Branching on symmetry in a 2-RDM bound: 9 electrons in 7 orbitals of V(NH₂)Cl₃

V(NH₂)Cl₃, tetrahedral at the metal. Bond lengths in Å: V–N 1.91. We keep 9 electrons in 7 delocalized ROHF/def2-SVP orbitals of the doublet, named by their main parts, and freeze the other 74. Filled in the mean field: 1 = p(Cl6) + p(Cl7), 2 = p(Cl6) − p(Cl7) + pz(Cl5), 3 = p(Cl6) − p(Cl7) − pz(Cl5) + πz(V–N), 4 = p(Cl6) − p(Cl7) − πz(V–N). Half filled: 5 = d(V). Empty: 6 = d′(V), 7 = πz*(V–N).

H = Σ h_pq E_pq + ½ Σ (pq|rs)(E_pq E_rs − δ_qr E_ps), where E_pq = a_p†a_q + b_p†b_q, and a and b annihilate up and down electrons. Our bounds are for this finite model, defined by these rounded integrals, with h_pq = h_qp, (pq|rs) = (qp|rs) = (rs|pq) and all others zero. Repulsion integrals under 15 were replaced by their mean field. All energies are in millihartree.
h11 = −2222, h22 = −2208, h33 = −2245, h44 = −2208, h55 = −2776, h66 = −2643, h77 = −2598, h15 = 72, h23 = −29, h24 = 4, h26 = −56, h27 = −116, h34 = 89, h36 = 195, h37 = −86, h46 = −90, h47 = 65, h67 = −24
(11|11) = 327, (11|22) = 206, (11|33) = 209, (11|44) = 244, (11|55) = 253, (11|66) = 243, (11|77) = 254, (22|22) = 311, (22|33) = 256, (22|44) = 208, (22|55) = 256, (22|66) = 254, (22|77) = 245, (33|33) = 277, (33|44) = 268, (33|55) = 277, (33|66) = 282, (33|77) = 275, (44|44) = 296, (44|55) = 262, (44|66) = 269, (44|77) = 271, (55|55) = 778, (55|66) = 613, (55|77) = 609, (66|66) = 589, (66|77) = 529, (77|77) = 550
(12|12) = 49, (13|13) = 45, (14|14) = 81, (23|23) = 92, (24|24) = 48, (27|27) = 17, (34|34) = 104, (36|36) = 35, (37|37) = 24, (46|46) = 26, (47|47) = 25, (56|56) = 27, (57|57) = 18, (67|67) = 25
(11|23) = 50, (11|24) = 61, (11|34) = 51, (11|36) = −26, (11|47) = −24, (22|23) = −76, (22|24) = −29, (22|26) = −20, (22|34) = 25, (22|37) = 19, (22|46) = 17, (33|24) = −33, (33|34) = −47, (33|47) = 18, (44|23) = 49, (44|26) = 18, (44|34) = −59, (44|37) = −23, (44|46) = −24, (44|47) = 20, (44|67) = −17, (55|15) = −72, (55|26) = 39, (55|27) = 75, (55|34) = −40, (55|36) = −89, (55|37) = 60, (55|46) = 60, (55|47) = −48, (55|67) = 17, (66|15) = −52, (66|24) = −15, (66|26) = 37, (66|27) = 57, (66|34) = −48, (66|36) = −78, (66|37) = 42, (66|46) = 51, (66|47) = −30, (77|15) = −51, (77|23) = 22, (77|26) = 34, (77|27) = 61, (77|34) = −43, (77|36) = −66, (77|37) = 43, (77|46) = 40, (77|47) = −35
(12|13) = 46, (12|14) = 63, (13|14) = 60, (23|24) = 34, (23|26) = 25, (23|34) = −31, (23|37) = −22, (23|46) = −19, (24|34) = 45, (24|36) = −20, (24|47) = −20, (26|34) = −21, (27|36) = −19, (34|36) = −20, (34|37) = 25, (34|46) = 29, (34|47) = −35, (34|67) = 23, (36|37) = −20, (36|46) = −24, (36|47) = 24, (37|46) = 23, (37|47) = −19, (46|47) = −21

We want a narrow window on the energy E of the lowest doublet. Does symmetry help more than further positivity conditions? The variational 2-RDM (two-electron reduced density matrix) lower bound, or bootstrap, is a semidefinite program. Its unknowns are the one- and two-body moments (expectation values), and it minimizes ⟨H⟩ under conditions that the true state meets. The moments that it finds, the minimizer, need not be those of any state. They can be taken real, and averaged over spin rotations and the changes of orbitals' signs that leave H unchanged. For an open shell, averaging over rotations makes the program smaller but the bound weaker. We start with the sum rules ⟨N⟩ = 9, ⟨E_pq N⟩ = 9⟨E_pq⟩ and ⟨S²⟩ = ¾, and with ⟨O†O⟩ ≥ 0 for every O that removes two electrons (the P condition), adds two (Q) or moves one (G). Our plan from the start is to branch on a symmetry. In the first step we compare that with some cheap conditions, and then we set a target for the gap. At each later step we try further conditions, going on to larger ones, up to a limit, if none gains much. We shortlist them by their results, and from that list keep the cheapest that meets the target, or else the cheapest that gains at least nine tenths as much as the best.

For orbital 1, say, n1 = E11, m1 = 2 − n1, q1 = n1 − 1, S1 is its spin, and s1 and d1 project on single and double occupation. A configuration lists the number of electrons in each orbital. The upper bound comes from a trial state, here the lowest doublet eigenvector, at −12527.761. Its main configurations, with their weights rounded down, are 2222100 94.2%, 2221110 1.0%, 2211111 0.72%, 2212110 0.71%, 2211120 0.46%, 2112111 0.39%. Numbers are computed in floating point unless they are called proved. Proved bounds are rounded outwards. Unproved energies and gains can be off by 1 in their last digit, as we round them so that they add up. Working uses the printed numbers, an expectation value given without working uses the unrounded moments, and a 0 may be a small number rounded.

Step 1. P, Q and G give −12529.593, which leaves a gap of 1.832. We show a few of the moments, rounded, in units of 10⁻⁴. We mostly pick ones that differ a lot from the trial state's, or that a test below depends on.
moment | meaning | trial state | minimizer
d6 | d′(V) doubly occupied | 115 | 167
q5 | excess electrons in d(V) | 7 | −128
s5 | d(V) singly occupied | 9993 | 9859
S3·S5 | spin correlation of orbital 3 and d(V) | −17 | −109
S5·S6 | spin correlation of d(V) and d′(V) | 32 | 146
E51 | an electron from orbital 1 to d(V) | 31 | 42
E63E74 | electrons from orbital 3 to d′(V) and from orbital 4 to πz*(V–N) | −865 | −951
Against the trial state, the minimizer changes the terms of H that move no electrons by +6.07. Among the others, it saves most on moving an electron from orbital 1 to d(V) (−1.67), then two electrons from orbitals 3 and 4 to d′(V) and πz*(V–N) (−0.80), then an electron from orbital 2 to πz*(V–N) (−0.72).

To find the numbered tests, we scan thousands of simple inequalities at the minimizer, and pick a few that it breaks, favouring short ones with a large estimated gain. For contrast, we sometimes add one that it meets.

(1) The spin of d(V) can couple to d′(V) only while that holds one electron, and S5·S6 is −¾ in a singlet and ¼ in a triplet. So S5·S6 ≤ ¼ s6.
⟨¼ s6 − S5·S6⟩ = ¼(454) − 146 = −32.5, which is impossible. The trial state gives 58.

Erdahl's T1 condition is ⟨O†O + OO†⟩ ≥ 0 for any sum O of products of three annihilators. The three-body terms cancel. T2 is like T1, but for products of a creator followed by two annihilators. Braces limit O to some orbitals. Doublet or quartet limits O to that spin. We can ask that a few orbitals have a positive reduced density matrix, with only the electron numbers and spins that the other orbitals can complete. Its higher moments are new unknowns, shared with any other condition on those orbitals.
A condition's cost is its number of Lagrange multipliers: one for an equation or inequality, and r(r + 1)/2 for each spin block with r rows, which makes 3724 for P, Q and G. Its least eigenvalue is that of its matrix at the current minimizer, in the moments' units, with a row for each distinct product of operators. Its gain is the rise in the bound when we add it and solve again. A density matrix has a row for each allowed state. Higher moments are chosen to make the least eigenvalue as large as possible, even where kept conditions share them.
To search for good orbitals for a type of condition, we estimate the gains of many choices, solve with up to three of the most promising, and list the best. Other candidates may just take the orbitals of a numbered test. In all we solve with 14 conditions, and list 6.
condition | cost | least eigenvalue | gain
density matrix of {5,6} | 15 | −16 | 0.071
T1 on {1,5,6} | 37 | −18 | 0.049
T2 on {1,2} | 39 | 15 | 0.000
(1) for every choice of orbitals | 42 | – | 0.071
density matrix of {5,6,7} | 104 | −13 | 0.309
quartet T2 on {3,4,6,7} | 300 | −33 | 0.073

Now consider symmetry. Every term of H changes the number of electrons in {1,5} by an even amount, so an eigenstate can be taken to have a definite parity there, which is that of the number of singly occupied orbitals.
{1,5} is odd in the trial state, which requires −1 + s1 + s5 = 0. The minimizer has ⟨−1 + s1 + s5⟩ = −10000 + 31 + 9859 = −110, which shows that it mixes in the other parity.

We can add the density matrix of such a set with both parities, or branch: solve once with only its even states and once with only its odd ones, and take the lower of the two bounds.
orbitals | both parities | even | odd | gain
{1,5} | −12529.593 | −12493.141 | −12529.142 | 0.451
As planned, we branch on {1,5}, which gains more than the best of the conditions above, though we put a low cap on their cost. Adding all of T1 instead would gain 0.947 at a cost of 6958. The even branch is already above the trial state, so only the odd one needs more work, and its gap is 1.381. We set a target of 0.3. From now on, a density matrix keeps only the states that can occur in that branch.

Step 2.
moment | meaning | trial state | minimizer
d7 | πz*(V–N) doubly occupied | 51 | 66
S3·S5 | spin correlation of orbital 3 and d(V) | −17 | −126
S5·S6 | spin correlation of d(V) and d′(V) | 32 | 153
S5·S7 | spin correlation of d(V) and πz*(V–N) | 3 | 77
E63E74 | electrons from orbital 3 to d′(V) and from orbital 4 to πz*(V–N) | −865 | −965

The negative eigenvalues of the whole T1 matrix, over spin orbitals, add up to −598 in those units, with most weight on products of the orbitals 456 (17%), 356 (17%), 357 (11%) and 457 (10%). Those of T2 add up to −2323, led by 6†56 (8%), 6†57 (5%), 7†56 (5%) and 5†36 (4%).

(2) This tests the amplitude for moving two electrons from orbital 4 and d′(V) to orbital 3 and πz*(V–N) with the T2 operators u = E56a4 and v = E57a3, writing (u,v) for ⟨u†v + vu†⟩.
(u,u) = ⟨½ m4 + ½ n6 + ½ m4q5 − ½ m4n6 − ½ q5n6 − 2 S5·S6⟩ = ½(497) + ½(688) + ½(−13) − ½(546) − ½(−27) − 2(153) = 20.5
(v,v) = ⟨½ m3 + ½ n7 + ½ m3q5 − ½ m3n7 − ½ q5n7 − 2 S5·S7⟩ = ½(467) + ½(380) + ½(−21) − ½(319) − ½(−30) − 2(77) = 114.5
(u,v) = ⟨½ E34E76⟩ = ½(−366) = −183
For O = 3u + 2v, (O,O) = 9(20.5) + 4(114.5) + 12(−183) = −1553.5, which is impossible. The trial state gives 852. Mixing in 1553.5/2405.5 ≈ 65% of the trial state would repair it, so alone it can close at most that much of the gap.

(3) The spin of d(V) can couple to πz*(V–N) only while that holds one electron. So S5·S7 ≤ ¼ s7.
⟨¼ s7 − S5·S7⟩ = ¼(248) − 77 = −15, which is impossible. The trial state gives 56.

(4) Let T = S5 + S6 + S7, the spin of d(V), d′(V) and πz*(V–N), and R = S − T. They must couple to spin ½, so T·S = ½(S² + T² − R²) is 0 if T² = 0, and otherwise has these ranges: T² = ¾, −¼ to ¾; T² = 2, −½ to 1; T² = 15/4, −¾ to 5/4. So 3 + T² − 5 T·S ≥ 0.
⟨T²⟩ = ⟨¾ s5 + ¾ s6 + ¾ s7 + 2 S5·S6 + 2 S5·S7 + 2 S6·S7⟩ = ¾(9981) + ¾(395) + ¾(248) + 2(153) + 2(77) + 2(−86) = 8256
⟨T·R⟩ = ⟨S1·S5 + S2·S5 + S3·S5 + S4·S5 + S1·S6 + S2·S6 + S3·S6 + S4·S6 + S1·S7 + S2·S7 + S3·S7 + S4·S7⟩ = 0 + (−42) + (−126) + (−63) + (−5) + (−20) + (−92) + (−87) + 0 + (−44) + (−22) + (−31) = −532
With T·S = T² + T·R, ⟨3 + T² − 5 T·S⟩ = ⟨3 − 4 T² − 5 T·R⟩ = 30000 − 4(8256) − 5(−532) = −364, which is impossible. The trial state gives 176. So alone it can close at most 364/540 ≈ 67% of the gap.

Three sets in braces give the orbitals for each of O's three factors.
We solve with 15 conditions, and list 10.
condition | cost | least eigenvalue | gain
(2) alone | 1 | – | 0.316
(4) alone | 1 | – | 0.282
density matrix of {5,7} | 15 | −7.4 | 0.037
(4) for every choice of orbitals | 35 | – | 0.291
doublet T2 on {5}†{3,4}{6,7} | 36 | −129 | 0.473
(3) for every choice of orbitals | 42 | – | 0.176
T2 on {5}†{3,4}{6,7} | 46 | −129 | 0.473
density matrix of {5,6,7} | 99 | −18 | 0.483
T1 on {5}{6,7}{1,3,4,5} | 126 | −133 | 0.599
quartet T2 on {2,3,6,7} | 300 | −7.0 | 0.076
We keep T1 on {5}{6,7}{1,3,4,5}, and the gap falls to 0.782.

Step 3.
moment | meaning | trial state | minimizer
S2·S5 | spin correlation of orbital 2 and d(V) | −2 | 10
S3·S5 | spin correlation of orbital 3 and d(V) | −17 | −45
S5·S6 | spin correlation of d(V) and d′(V) | 32 | 61
E51 | an electron from orbital 1 to d(V) | 31 | 41
E72 | an electron from orbital 2 to πz*(V–N) | 62 | 79

The negative eigenvalues of T1 add up to −246, led by 456 (14%), 356 (12%), 457 (8%) and 357 (8%). Those of T2 add up to −1015, led by 4†45 (4%), 6†56 (3%), 3†35 (3%) and 5†46 (3%).

(5) This tests the amplitude for moving an electron from d′(V) to πz*(V–N) with the T2 operators u = E52a7, v = E56a2, w = E57a2 and x = E52a6.
(u,u) = ⟨½ m2 + ½ n7 + ½ m2q5 − ½ m2n7 − ½ q5n7 − 2 S2·S5⟩ = 155
(v,v) = ⟨½ m2 + ½ n6 + ½ m2q5 − ½ m2n6 − ½ q5n6 − 2 S5·S6⟩ = 190
(w,w) = ⟨½ m2 + ½ n7 + ½ m2q5 − ½ m2n7 − ½ q5n7 − 2 S5·S7⟩ = 136
(x,x) = ⟨½ m2 + ½ n6 + ½ m2q5 − ½ m2n6 − ½ q5n6 − 2 S2·S5⟩ = 292
(u,v) = ⟨−½ E76 + ½ E72E26 − ½ E56E75⟩ = 82
(u,w) = ⟨−¼ m2 − ¼ n7 − ¼ m2q5 + ¼ m2n7 + ¼ q5n7 + S2·S5 − S2·S7 + S5·S7⟩ = −16
(u,x) = ⟨½ E76 − ½ E76m2 − ½ E76q5⟩ = −187
(v,w) = ⟨E76 − ½ E76m2 + E56E75⟩ = −152
(v,x) = ⟨−¼ m2 − ¼ n6 − ¼ m2q5 + ¼ m2n6 + ¼ q5n6 + S2·S5 − S2·S6 + S5·S6⟩ = −66
(w,x) = ⟨−½ E76 + ½ E72E26 − ½ E56E75⟩ = 82
For O = 2u − 2v − 2w + x, (O,O) = 4(155) + 4(190) + 4(136) + 292 − 8(82) − 8(−16) + 4(−187) + 8(−152) − 4(−66) − 4(82) = −340, which is impossible. The trial state gives 268.

(6) W = 3 S2·S7 − 5 S2·S5 vanishes unless orbital 2 has an unpaired electron. If only orbital 7 has one too, W ≥ −9/4, and if only 5 has, W ≥ −5/4. If both have, W is −½ in the quartet and −3 or 4 in the doublets. So W ≥ −3 s2.
⟨3 s2 + 3 S2·S7 − 5 S2·S5⟩ = 3(67) + 3(−42) − 5(10) = 25, so it holds. The trial state gives 78.

T2′ extends T2 by letting each of its two squares add its own single annihilators, on any of the same orbitals, to O.
We solve with 28 conditions, and list 12. From a long list like this one we also drop some at random, but never the best of all.
condition | cost | least eigenvalue | gain
(5) with any coefficients | 10 | −29 | 0.027
T2 on {5}†{2}{6,7} | 13 | −9.8 | 0.027
quartet T2 on {2,6,7} | 45 | −1.0 | 0.008
density matrix of {2,6,7} | 98 | −0.27 | 0.038
T1 on {5}{2,3,4}{2,3,6,7} | 255 | −16 | 0.137
T2′ on {2,6,7} | 606 | −1.0 | 0.008
density matrix of {2,5,6,7} | 682 | −0.49 | 0.128
T1 on {5,6,7}{5,6,7}{2,3,4,6,7} | 685 | −20 | 0.167
T1 on {3,4,5,6,7} | 875 | −38 | 0.111
quartet T2 on {2,3,6}†{2,4,5,6,7}{3,4,5,6,7} | 1035 | −2.0 | 0.031
T1 on {2,3,4,5,6,7} | 2695 | −41 | 0.272
quartet T2 on {2,3,4,6,7}†{2,4,5,6,7}{3,4,5,6,7} | 2850 | −34 | 0.207
We keep T1 on {2,3,4,5,6,7}, and the gap falls to 0.510.

Step 4. The unit is now 10⁻⁵.
moment | meaning | trial state | minimizer
S1·S6 | spin correlation of orbital 1 and d′(V) | 3 | 15
S1·S7 | spin correlation of orbital 1 and πz*(V–N) | 0 | 11
S2·S5 | spin correlation of orbital 2 and d(V) | −24 | −105
S5·S6 | spin correlation of d(V) and d′(V) | 318 | 460
E51 | an electron from orbital 1 to d(V) | 309 | 366
Against the trial state, the minimizer changes the terms of H that move no electrons by +2.01. Among the others, it saves most on moving an electron from orbital 1 to d(V) (−0.55), then two electrons from orbitals 3 and 4 to d′(V) and πz*(V–N) (−0.30), then an electron from orbital 2 to πz*(V–N) (−0.29).

The negative eigenvalues of T1 add up to −210, led by 556 (10%), 356 (10%), 557 (7%) and 456 (6%). Those of T2 add up to −3223, led by 6†47 (3%), 6†37 (3%), 2†27 (2%) and 4†26 (2%).

(7) While orbital 1 holds one electron, the other orbitals have spin 0 or 1, to make ½ in all. Then S1·S = ½(S² + S1² − (S − S1)²) is ¾ or −¼. So S1·S ≤ ¾ s1.
⟨S1·S⟩ = ⟨¾ s1 + S1·S2 + S1·S3 + S1·S4 + S1·S5 + S1·S6 + S1·S7⟩ = ¾(174) + 2 + 1 + 3 + 0 + 15 + 11 = 162.5
⟨¾ s1 − S1·S⟩ = ¾(174) − 162.5 = −32, which is impossible. The trial state gives 0.6.

We solve with 15 conditions, and list 11.
condition | cost | least eigenvalue | gain
(7) alone | 1 | – | 0.009
(7) for every choice of orbitals | 7 | – | 0.009
T1 on {1,5}{1,5}{2,3,4,6,7} | 225 | −8.7 | 0.010
density matrix of {2,4,6,7} | 637 | −0.89 | 0.050
quartet T2 on {2,3,4,6,7}†{2,4,5,6,7}{3,4,5,6,7} | 2850 | −22 | 0.058
doublet T2 on {2,3,4,6,7}†{2,6,7}{2,4,6,7} | 2850 | −7.3 | 0.003
T2 on {2,3,4,6,7}†{3,6,7}{2,3,4,6,7} | 6600 | −49 | 0.045
doublet T2 on {2,3,4,6,7}†{2,4,6,7}{3,4,6,7} | 6670 | −70 | 0.062
all of T1 | 6958 | −43 | 0.031
T2′ on {2,3,4,6,7}†{2,4,6,7}{2,3,4,6,7} | 9790 | −119 | 0.089
T2′ on {1,2,3,4,5,6,7}†{2,3,4,6,7}{2,3,4,5,6,7} | 39235 | −402 | 0.364
We keep T2′ on {1,2,3,4,5,6,7}†{2,3,4,6,7}{2,3,4,5,6,7}, and the gap falls to 0.146.

That meets the target. Without branching, the same additions and the density matrix of {1,5} with both parities would leave 0.203. For comparison, the odd branch would leave 0.479 with all of T1 at a cost of 6958, or 0.117 with all of T2′ at a cost of 74781.

For the member of the multiplet with Sz = S, which S₊ annihilates, instead of the average over rotations, P, Q and G alone would cost 10675 and leave an energy gap of 0.690.

For the conditions that we kept, the Lagrange multipliers write H as a constant plus terms with nonnegative expectation values (a sum-of-squares certificate, too long to print). Rounding them and the trial state, checking in exact arithmetic and rounding the result outwards proves that the even branch is at least −12493.141, and that −12527.907 ≤ E ≤ −12527.760.
Evaluating the certificate in the trial state shows where the remaining gap is, rounded so as to add up: 0.001 in P, 0.038 in Q, 0.011 in G, 0.001 in T1 on {5}{6,7}{1,3,4,5}, 0.007 in T1 on {2,3,4,5,6,7} and 0.088 in T2′ on {1,2,3,4,5,6,7}†{2,3,4,6,7}{2,3,4,5,6,7}. The other condition has under 0.001.